A sum of squares for free fermions on the complete bipartite graph of 3 + 4 sites

The c are fermion operators, and n = c†c. There are N particles. Enclose the lowest eigenvalue E₀ of
  (a) H = 2n₁ + 2n₂ + 2n₃ − (3c†₁c₄ + 3c†₁c₅ + c†₁c₆ + 3c†₁c₇ + c†₂c₄ + c†₂c₅ + c†₂c₆ + c†₂c₇ + c†₃c₄ + c†₃c₅ + c†₃c₆ + c†₃c₇ + h.c.); N = 3
  (b) H = −n₁ − n₂ − n₃ − (c†₁c₄ + c†₁c₅ + c†₁c₆ + c†₁c₇ + c†₂c₄ + c†₂c₅ + c†₂c₆ + c†₂c₇ + c†₃c₄ + c†₃c₅ + c†₃c₆ + c†₃c₇ + h.c.); N = 2

Bounds are rounded outwards (lower ones down, upper ones up). Unless stated otherwise, percentages come from the rounded numbers as printed.

(a) The aim is to write the energy as a constant plus squares A†A, whose means cannot be negative. H is unchanged by complex conjugation and the site permutations (4 5 7), (2 3) and (4 5). Average the ground state over the group that these generate, and write ≃ between operators that then have equal means. Then H ≃ 2n₁ + 4n₂ − 18c†₁c₄ − 2c†₁c₆ − 12c†₂c₄ − 4c†₂c₆. Take
  A₁ = c₁ − 3c₃ + c₆
    A₁†A₁ = n₁ + 9n₃ + n₆ − (3c†₁c₃ − c†₁c₆ + 3c†₃c₆ + h.c.) ≃ n₁ + 9n₂ + n₆ − 6c†₁c₂ + 2c†₁c₆ − 6c†₂c₆
  A₂ = 9c₁ + 5c₂ + c₃ − 5c₄ − 5c₅ − 2c₆ − 4c₇
    A₂†A₂ = 81n₁ + 25n₂ + n₃ + 25n₄ + 25n₅ + 4n₆ + 16n₇ + (45c†₁c₂ + 9c†₁c₃ − 45c†₁c₄ − 45c†₁c₅ − 18c†₁c₆ − 36c†₁c₇ + 5c†₂c₃ − 25c†₂c₄ − 25c†₂c₅ − 10c†₂c₆ − 20c†₂c₇ − 5c†₃c₄ − 5c†₃c₅ − 2c†₃c₆ − 4c†₃c₇ + 25c†₄c₅ + 10c†₄c₆ + 20c†₄c₇ + 10c†₅c₆ + 20c†₅c₇ + 8c†₆c₇ + h.c.) ≃ 81n₁ + 26n₂ + 66n₄ + 4n₆ + 108c†₁c₂ − 252c†₁c₄ − 36c†₁c₆ + 10c†₂c₃ − 168c†₂c₄ − 24c†₂c₆ + 130c†₄c₅ + 56c†₄c₆
  A₃ = 9c†₁ + 3c†₂ + 3c†₃ + 7c†₄ + 7c†₅ + 3c†₆ + 6c†₇
    A₃†A₃ = 242 − 81n₁ − 9n₂ − 9n₃ − 49n₄ − 49n₅ − 9n₆ − 36n₇ − (27c†₁c₂ + 27c†₁c₃ + 63c†₁c₄ + 63c†₁c₅ + 27c†₁c₆ + 54c†₁c₇ + 9c†₂c₃ + 21c†₂c₄ + 21c†₂c₅ + 9c†₂c₆ + 18c†₂c₇ + 21c†₃c₄ + 21c†₃c₅ + 9c†₃c₆ + 18c†₃c₇ + 49c†₄c₅ + 21c†₄c₆ + 42c†₄c₇ + 21c†₅c₆ + 42c†₅c₇ + 18c†₆c₇ + h.c.) ≃ 242 − 81n₁ − 18n₂ − 134n₄ − 9n₆ − 108c†₁c₂ − 360c†₁c₄ − 54c†₁c₆ − 18c†₂c₃ − 240c†₂c₄ − 36c†₂c₆ − 266c†₄c₅ − 120c†₄c₆
  (Σn − 3) ≃ −3 + n₁ + 2n₂ + 3n₄ + n₆, whose mean is 0
Let W = 18A₁†A₁ + 2A₂†A₂ + A₃†A₃ − 2(Σn − 3), and compare it with the energy term by term:
operator | coefficient in W | in 48H
c†₁c₄ | 2·(−252) − 360 = −864 | −864
c†₁c₆ | 18·2 + 2·(−36) − 54 = −90 | −96
c†₂c₄ | 2·(−168) − 240 = −576 | −576
c†₂c₆ | 18·(−6) + 2·(−24) − 36 = −192 | −192
n₁ | 18 + 2·81 − 81 − 2 = 97 | 96
n₂ | 18·9 + 2·26 − 18 − 2·2 = 192 | 192
c†₁c₂ | 18·(−6) + 2·108 − 108 = 0 | 0
n₆ | 18 + 2·4 − 9 − 2 = 15 | 0
c†₂c₃ | 2·10 − 18 = 2 | 0
n₄ | 2·66 − 134 − 2·3 = −8 | 0
c†₄c₅ | 2·130 − 266 = −6 | 0
c†₄c₆ | 2·56 − 120 = −8 | 0
1 | 242 − 2·(−3) = 248 | 0
So 48H ≃ W − 248 − n₁ + 8n₄ − 15n₆ − 6c†₁c₆ − 2c†₂c₃ + 6c†₄c₅ + 8c†₄c₆. As ⟨W⟩ ≥ 0 and products of n's have means in [0, 1] and the other terms in [−½, ½], E₀ ≥ (−248 − 1 − 15 − 3 − 1 − 3 − 4)/48 = −275/48 ≥ −5.7292.

For an upper bound, take the product (unnormalized; a ket lists its sites' occupations, and its own creation operators stand in the order of those sites):
  5|1100⟩ − 4|1010⟩ − |1001⟩ − 6|0110⟩ − 4|0101⟩ + 2|0011⟩ on sites 1, 4, 5 and 7, with ⟨c†₁c₄⟩ = ⟨c†₁c₅⟩ = ⟨c†₁c₇⟩ = 2/7, ⟨n₁⟩ = 3/7
  |100⟩ + |010⟩ + 3|001⟩ on sites 2, 3 and 6, with ⟨c†₂c₆⟩ = ⟨c†₃c₆⟩ = 3/11, ⟨n₂⟩ = ⟨n₃⟩ = 1/11
The blocks are created one after another. Between two of them, hopping has mean 0, and densities are independent. This gives −18·(2/7) − 4·(3/11) = −480/77 from the hopping and 2·(3/7) + 4·(1/11) = 94/77 from the site terms. So ⟨H⟩ = −386/77 ≤ −5.0129.

Hence −5.7292 ≤ E₀ ≤ −5.0129, a gap of 11% of the energy that the trial state gains by hopping (6.234). Numerically (uncertified) E₀ ≈ −5.3226, so the lower bound has 57% of the slack. Of the unrounded lower bound's slack in the ground state, in shares rounded to add up, the squares in turn hold 3%, 4%, 2%, and the leftover terms 91%.

(b) H is unchanged by complex conjugation and the site permutations (4 5 6 7), (1 2), (1 3) and (4 5). Average the ground state over the group that these generate, and write ≃ between operators that then have equal means. Then H ≃ −3n₁ − 24c†₁c₄. Take
  A₁ = 2c₁ + 2c₂ + 2c₃ − 3c₅ − 6c₆
    A₁†A₁ = 4n₁ + 4n₂ + 4n₃ + 9n₅ + 36n₆ + (4c†₁c₂ + 4c†₁c₃ − 6c†₁c₅ − 12c†₁c₆ + 4c†₂c₃ − 6c†₂c₅ − 12c†₂c₆ − 6c†₃c₅ − 12c†₃c₆ + 18c†₅c₆ + h.c.) ≃ 12n₁ + 45n₄ + 24c†₁c₂ − 108c†₁c₄ + 36c†₄c₅
  A₂ = 2c†₁ + 2c†₂ + 2c†₃ + 2c†₄ + c†₅ + 2c†₆ + 2c†₇
    A₂†A₂ = 25 − 4n₁ − 4n₂ − 4n₃ − 4n₄ − n₅ − 4n₆ − 4n₇ − (4c†₁c₂ + 4c†₁c₃ + 4c†₁c₄ + 2c†₁c₅ + 4c†₁c₆ + 4c†₁c₇ + 4c†₂c₃ + 4c†₂c₄ + 2c†₂c₅ + 4c†₂c₆ + 4c†₂c₇ + 4c†₃c₄ + 2c†₃c₅ + 4c†₃c₆ + 4c†₃c₇ + 2c†₄c₅ + 4c†₄c₆ + 4c†₄c₇ + 2c†₅c₆ + 2c†₅c₇ + 4c†₆c₇ + h.c.) ≃ 25 − 12n₁ − 13n₄ − 24c†₁c₂ − 84c†₁c₄ − 36c†₄c₅
  (Σn − 2) ≃ −2 + 3n₁ + 4n₄, whose mean is 0
Let W = A₁†A₁ + A₂†A₂ − 8(Σn − 2):
operator | in W | in 8H
c†₁c₄ | −108 − 84 = −192 | −192
n₁ | 12 − 12 − 8·3 = −24 | −24
c†₁c₂ | 24 − 24 = 0 | 0
n₄ | 45 − 13 − 8·4 = 0 | 0
c†₄c₅ | 36 − 36 = 0 | 0
1 | 25 − 8·(−2) = 41 | 0
So 8H ≃ W − 41. As ⟨W⟩ ≥ 0, E₀ ≥ −41/8 = −5.125.

For an upper bound, fill the orthogonal orbitals (0, 1, 3, 1, 1, 1, 1) and (4, 2, −2, 1, 1, 1, 1). Then γᵢⱼ = ⟨c†ᵢcⱼ⟩ is the sum of vᵢvⱼ/|v|² over the orbitals v, so γ₁₁ = 4/7, γ₂₂ = 3/14, γ₃₃ = 11/14, γ₄₄ = γ₅₅ = γ₆₆ = γ₇₇ = 3/28, γ₁₄ = γ₁₅ = γ₁₆ = γ₁₇ = γ₂₄ = γ₂₅ = γ₂₆ = γ₂₇ = γ₃₄ = γ₃₅ = γ₃₆ = γ₃₇ = 1/7. This gives −24·(1/7) = −24/7 from the hopping and −4/7 − 3/14 − 11/14 = −11/7 from the site terms. So ⟨H⟩ = −5.

Hence −5.125 ≤ E₀ ≤ −5, a gap of 3.6% of the energy that the trial state gains by hopping (3.429). Numerically E₀ ≈ −5.0000, so the lower bound has all of the slack. The squares hold 11%, 89%.